Branching on symmetry in a 2-RDM bound: one Be=C bond and two empty orbitals of the molecule [Be]=[CH2] with its Be–C bond stretched to 2.15 Å

The molecule CH₂Be (SMILES [Be]=[CH2]), with its Be–C bond stretched from 1.54 to 2.15 Å. It lies in the yz plane. We keep 4 electrons in 6 atom-centred combinations of RHF/cc-pVDZ orbitals, and freeze the other 8. They are 1 = s(Be), 2 = sp(C→Be), 3 = px(Be), 4 = px(C), 5 = py(Be), 6 = sp(Be).

H = Σ h_pq E_pq + ½ Σ (pq|rs)(E_pq E_rs − δ_qr E_ps), where E_pq = a_p†a_q + b_p†b_q, and a and b annihilate up and down electrons. Our bounds are for this finite model, defined by these rounded integrals, with h_pq = h_qp, (pq|rs) = (qp|rs) = (rs|pq) and all others zero. All energies are in millihartree.
h11 = −1162, h22 = −1526, h33 = −962, h44 = −1328, h55 = −967, h66 = −935, h12 = −159, h16 = 39, h26 = 137, h34 = −31
(11|11) = 397, (11|22) = 315, (11|33) = 349, (11|44) = 262, (11|55) = 355, (11|66) = 333, (22|22) = 736, (22|33) = 248, (22|44) = 545, (22|55) = 246, (22|66) = 235, (33|33) = 351, (33|44) = 219, (33|55) = 321, (33|66) = 326, (44|44) = 544, (44|55) = 212, (44|66) = 199, (55|55) = 368, (55|66) = 336, (66|66) = 407
(12|12) = 8, (13|13) = 73, (14|14) = 4, (15|15) = 72, (16|16) = 46, (23|23) = 1, (24|24) = 46, (25|25) = 1, (26|26) = 6, (34|34) = 4, (35|35) = 19, (36|36) = 22, (45|45) = 1, (46|46) = 2, (56|56) = 24
(11|12) = 7, (11|16) = −40, (11|26) = −7, (11|34) = −7, (22|12) = −23, (22|16) = −66, (22|26) = −15, (22|34) = −12, (33|12) = 3, (33|16) = −5, (33|26) = 1, (33|34) = −9, (44|12) = −19, (44|16) = −46, (44|26) = −11, (44|34) = −12, (55|12) = 3, (55|16) = −2, (55|26) = 2, (55|34) = −9, (66|12) = 7, (66|16) = 26, (66|26) = 13, (66|34) = −13
(12|16) = −3, (12|26) = −3, (12|34) = 3, (13|14) = 3, (13|24) = 12, (13|36) = 11, (13|46) = −8, (14|23) = 1, (14|24) = 3, (14|36) = −4, (14|46) = −1, (15|25) = −1, (15|56) = 14, (16|26) = 12, (16|34) = −5, (23|46) = −1, (24|36) = −4, (24|46) = −1, (26|34) = −3, (35|45) = −1, (36|46) = −2

We want a narrow window on the energy E of the lowest singlet. Does symmetry help more than further positivity conditions? The variational 2-RDM (two-electron reduced density matrix) lower bound, or bootstrap, is a semidefinite program. Its unknowns are the one- and two-body moments (expectation values), and it minimizes ⟨H⟩ under conditions that the true state meets. The moments that it finds, the minimizer, need not be those of any state. They can be taken real, and averaged over spin rotations and the changes of orbitals' signs that leave H unchanged. We start with the sum rules ⟨N⟩ = 4, ⟨E_pq N⟩ = 4⟨E_pq⟩ and ⟨S²⟩ = 0, and with ⟨O†O⟩ ≥ 0 for every O that removes two electrons (the P condition), adds two (Q) or moves one (G). Our plan from the start is to branch on a symmetry. In the first step we compare that with some cheap conditions, and then we set a target for the gap. At each later step we try further conditions, going on to larger ones, up to a limit, if none gains much. We shortlist them by their results, and from that list keep the cheapest that meets the target, or else the cheapest that gains at least half as much as the best.

For orbital 1, say, α1 = a1†a1, β1 = b1†b1, n1 = E11, S1 is its spin, and s1 and d1 project on single and double occupation. A configuration lists the number of electrons in each orbital. The upper bound comes from a trial state, here the lowest singlet eigenvector, at −3504.293. Its main configurations, with their weights rounded down, are 110101 44.5%, 020101 16.0%, 210100 10.6%, 120100 9.6%, 200101 8.8%, 111001 2.3%. Numbers are computed in floating point unless they are called proved. Proved bounds are rounded outwards. Unproved energies and gains can be off by 1 in their last digit, as we round them so that they add up. Working uses the printed numbers, an expectation value given without working uses the unrounded moments, and a 0 may be a small number rounded.

Step 1. P, Q and G give −3509.950, which leaves a gap of 5.657. We show a few of the moments, rounded, in units of 10⁻⁴. We mostly pick ones that differ a lot from the trial state's, or that a test below depends on.
moment | meaning | trial state | minimizer
d5 | py(Be) doubly occupied | 36 | 73
n3 | electrons in px(Be) | 759 | 1058
S1·S5 | spin correlation of s(Be) and py(Be) | 0 | 25
S2·S4 | spin correlation of sp(C→Be) and px(C) | −265 | −49
S3·S4 | spin correlation of px(Be) and px(C) | 0 | −133
E34 | an electron from px(C) to px(Be) | 2472 | 2615
E31² | a pair from s(Be) to px(Be) | −427 | −772
Against the trial state, the minimizer changes the terms of H that move no electrons by −4.85. Among the others, it saves most on moving a pair from s(Be) to px(Be) (−2.52), then an electron from px(C) to px(Be) (−1.92), then a pair from s(Be) to py(Be) (−1.66).

To find the numbered tests, we scan thousands of simple inequalities at the minimizer, and pick a few that it breaks, favouring short ones with a large estimated gain.

(1) The spin of s(Be) can couple to py(Be) only while that holds one electron, and S1·S5 is −¾ in a singlet and ¼ in a triplet. So S1·S5 ≤ ¼ s5.
⟨¼ s5 − S1·S5⟩ = ¼(15) − 25 = −21.25, which is impossible. The trial state gives 0.

Erdahl's T1 condition is ⟨O†O + OO†⟩ ≥ 0 for any sum O of products of three annihilators. The three-body terms cancel. T2 is like T1, but for products of a creator followed by two annihilators. T2′ extends T2 by letting each of its two squares add its own single annihilators, on any of the same orbitals, to O. Braces limit O to some orbitals. We can ask that a few orbitals have a positive reduced density matrix, with only the electron numbers and spins that the other orbitals can complete. Its higher moments are new unknowns, shared with any other condition on those orbitals.
A condition's cost is its number of Lagrange multipliers: one for an equation or inequality, and r(r + 1)/2 for each spin block with r rows, which makes 2034 for P, Q and G. Its least eigenvalue is that of its matrix at the current minimizer, in the moments' units, with a row for each distinct product of operators. Its gain is the rise in the bound when we add it and solve again. A density matrix has a row for each allowed state. Higher moments are chosen to make the least eigenvalue as large as possible, even where kept conditions share them.
To search for good orbitals for a type of condition, we estimate the gains of many choices, solve with up to three of the most promising, and list the best. Other candidates may just take the orbitals of a numbered test. In all we solve with 14 conditions, and list 6.
condition | cost | least eigenvalue | gain
density matrix of {1,5} | 15 | −10 | 0.323
(1) for every choice of orbitals | 30 | – | 0.317
T1 on {1,2,6} | 37 | −20 | 0.018
T2′ on {1,5} | 81 | −25 | 0.260
density matrix of {1,2,6} | 91 | −11 | 1.373
T2 on {1,2,6} | 423 | −81 | 0.666

Now consider symmetry. Every term of H changes the number of electrons in {5}, {3,4} or {1,2,6} by an even amount, so an eigenstate can be taken to have a definite parity there, which is that of the number of singly occupied orbitals.
{5} is even in the trial state, which requires −s5 = 0. The minimizer has ⟨−s5⟩ = −15, which shows that it mixes in the other parity.
{3,4} is odd in the trial state, which requires −1 + s3 + s4 = 0. The minimizer has ⟨−1 + s3 + s4⟩ = −10000 + 886 + 9003 = −111, which shows that it mixes in the other parity.
{1,2,6} is odd in the trial state, which requires four inequalities. The minimizer does worst on 1 + s1 − s2 − s6 ≥ 0, with ⟨1 + s1 − s2 − s6⟩ = 10000 + 6026 − 6032 − 7296 = 2698, which passes this test.

We can add the density matrix of such a set with both parities, or branch: solve once with only its even states and once with only its odd ones, and take the lower of the two bounds.
orbitals | both parities | even | odd | gain
{5} | −3509.950 | −3509.625 | −3411.513 | 0.325
{3,4} | −3509.940 | −3458.931 | −3508.432 | 1.518
{1,2,6} | −3508.577 | −3459.436 | −3507.222 | 2.728
As planned, we branch. Going by the table, we pick {1,2,6}, which gains more than the best of the conditions above, though we put a low cap on their cost. The density matrix with both parities already gives 1.373 of that gain. Adding all of T1 instead would gain 1.790 at a cost of 2695. The even branch is already above the trial state, so only the odd one needs more work, and its gap is 2.929. We set a target of 0.7. From now on, a density matrix keeps only the states that can occur in that branch.

Step 2. The unit is now 10⁻⁵.
moment | meaning | trial state | minimizer
d5 | py(Be) doubly occupied | 360 | 452
S2·S3 | spin correlation of sp(C→Be) and px(Be) | −466 | −1186
S2·S4 | spin correlation of sp(C→Be) and px(C) | −2655 | −1718
S5·S6 | spin correlation of py(Be) and sp(Be) | 0 | −67
E31² | a pair from s(Be) to px(Be) | −4267 | −6387

(2) W = 2 S5·S6 + S2·S5 vanishes unless py(Be) has an unpaired electron. If only orbital 6 has one too, W ≥ −3/2, and if only 2 has, W ≥ −¾. If both have, W is ¾ in the quartet and −¾ ± ½√3 in the doublets. So, rounding down, W ≥ −(13/8) s5.
⟨(13/8) s5 + 2 S5·S6 + S2·S5⟩ = (13/8)(27) + 2(−67) + (−112) ≈ −202, which is impossible. The trial state gives 0.

(3) X = α2 + α5 − β5 takes integer values, so X(X − 1) ≥ 0.
⟨½X(X − 1)⟩ = ⟨β5 + α2α5 − α2β5 − α5β5⟩ = 465 + 106 − 181 − 452 = −62, which is impossible. The trial state gives 0.

Three sets in braces give the orbitals for each of O's three factors. Doublet or quartet limits O to that spin.
We solve with 17 conditions, and list 10.
condition | cost | least eigenvalue | gain
(3) alone | 1 | – | 0.067
(2) alone | 1 | – | 0.075
density matrix of {2,5} | 14 | −15 | 0.067
T1 on {2,3,4} | 37 | −41 | 0.007
density matrix of {2,5,6} | 73 | −19 | 0.098
quartet T2 on {1,6}†{1,3,4,6}{2,3,4,6} | 210 | −243 | 0.779
density matrices of {1,4,5}, {2,3,4} and {2,5,6} | 219 | −63 | 1.176
T2 on {3,4}†{3,4}{1,2,6} | 378 | −312 | 0.528
doublet T1 on {2,4}{1,2,3,4}{2,3,4,6} | 406 | −481 | 0.435
T2 on {1,2,6} | 423 | 124 | 0.000
We keep quartet T2 on {1,6}†{1,3,4,6}{2,3,4,6}, and the gap falls to 2.150.

Step 3. The unit is now 10⁻⁴.
moment | meaning | trial state | minimizer
d5 | py(Be) doubly occupied | 36 | 44
S2·S3 | spin correlation of sp(C→Be) and px(Be) | −47 | −116
S2·S4 | spin correlation of sp(C→Be) and px(C) | −265 | −190
S5·S6 | spin correlation of py(Be) and sp(Be) | 0 | −13
E31² | a pair from s(Be) to px(Be) | −427 | −591

(4) The spin of py(Be) can't pair fully with s(Be), sp(C→Be) and sp(Be) at once. They have spin j ≤ 3/2, and its product with a spin ½ is at least −(j + 1)/2. So S5·(S1 + S2 + S6) ≥ −(5/4) s5.
⟨(5/4) s5 + S1·S5 + S2·S5 + S5·S6⟩ = (5/4)(3) + (−1) + (−9) + (−13) = −19.25, which is impossible. The trial state gives 0.

We solve with 11 conditions, and list 7.
condition | cost | least eigenvalue | gain
(4) alone | 1 | – | 0.081
T2 on {5}†{4}{5} | 4 | −26 | 0.063
T1 on {3,4}{3,4}{1,2,6} | 84 | −14 | 0.032
density matrices of {2,4,5}, {3,4,5} and {4,5,6} | 188 | −12 | 0.122
density matrices of {1,4,5}, {2,3,4} and {2,5,6} | 219 | −4.5 | 0.593
T1 on {2,3,4,6} | 220 | −7.0 | 0.014
quartet T2 on {1,2,3,4}†{1,3,6}{2,3,6} | 300 | −26 | 0.239
We keep the density matrices of {1,4,5}, {2,3,4} and {2,5,6}, and the gap falls to 1.557.

Step 4.
moment | meaning | trial state | minimizer
n3 | electrons in px(Be) | 759 | 858
S2·S3 | spin correlation of sp(C→Be) and px(Be) | −47 | −104
S2·S4 | spin correlation of sp(C→Be) and px(C) | −265 | −210
E34 | an electron from px(C) to px(Be) | 2472 | 2511
E31² | a pair from s(Be) to px(Be) | −427 | −555
Against the trial state, the minimizer changes the terms of H that move no electrons by −1.24. Among the others, it saves most on moving a pair from s(Be) to px(Be) (−0.93), then an electron from px(C) to px(Be) (−0.58), then a pair from s(Be) to py(Be) (−0.41).

We solve with 21 conditions, and list 8.
condition | cost | least eigenvalue | gain
quartet T2 on {1,3}†{1,3,6}{2,3,6} | 78 | −8.5 | 0.067
T1 on {2,3,4,6} | 220 | −9.2 | 0.029
density matrices of {1,2,3}, {1,2,4}, {1,2,5} and {1,3,4} | 292 | −1.2 | 0.265
doublet T1 on {1,2,4}{2,3,4}{2,4,6} | 406 | −17 | 0.074
T2 on {1,2,5} | 423 | 0 | 0.000
quartet T2 on {1,2,3,6}†{1,3,4,6}{2,3,4,6} | 820 | −38 | 0.814
T1 on {1,2,3,4,6} | 875 | −21 | 0.109
T2′ on {1,2,3}†{2,3}{1,2,6} | 981 | −11 | 0.139
We keep quartet T2 on {1,2,3,6}†{1,3,4,6}{2,3,4,6}, and the gap falls to 0.743.

Step 5.
moment | meaning | trial state | minimizer
n5 | electrons in py(Be) | 72 | 95
S2·S3 | spin correlation of sp(C→Be) and px(Be) | −47 | −66
S2·S4 | spin correlation of sp(C→Be) and px(C) | −265 | −236
E34 | an electron from px(C) to px(Be) | 2472 | 2487
E51² | a pair from s(Be) to py(Be) | −517 | −562

We solve with 5 conditions, and list 4.
condition | cost | least eigenvalue | gain
density matrices of {1,2,3}, {1,2,4} and {1,2,5} | 219 | −0.67 | 0.182
T1 on {2}{1,3,4,6}{1,2,3,4,6} | 231 | −12 | 0.018
doublet T1 on {1,2,3,4,6} | 820 | −20 | 0.039
quartet T2 on {1,3,4,6}†{1,3,4,6}{2,3,4,6} | 820 | −22 | 0.094
We keep the density matrices of {1,2,3}, {1,2,4} and {1,2,5}, and the gap falls to 0.561.

That meets the target. Without branching, the same additions and the density matrix of {1,2,6} with both parities would leave 1.274. For comparison, the odd branch would leave 1.833 with all of T1 at a cost of 2695, or 0.121 with all of T2′ at a cost of 30201.

For the conditions that we kept, the Lagrange multipliers write H as a constant plus terms with nonnegative expectation values (a sum-of-squares certificate, too long to print). Rounding them and the trial state, checking in exact arithmetic and rounding the result outwards proves that the even branch is at least −3459.436, and that −3504.854 ≤ E ≤ −3504.293.
Evaluating the certificate in the trial state shows where the remaining gap is, rounded so as to add up: 0.071 in P, 0.031 in Q, 0.168 in G, 0.015 in the density matrix of {1,2,6}, 0.046 in the density matrices of {1,4,5}, {2,3,4} and {2,5,6}, 0.170 in quartet T2 on {1,2,3,6}†{1,3,4,6}{2,3,4,6} and 0.060 in the density matrices of {1,2,3}, {1,2,4} and {1,2,5}. The other condition has under 0.001.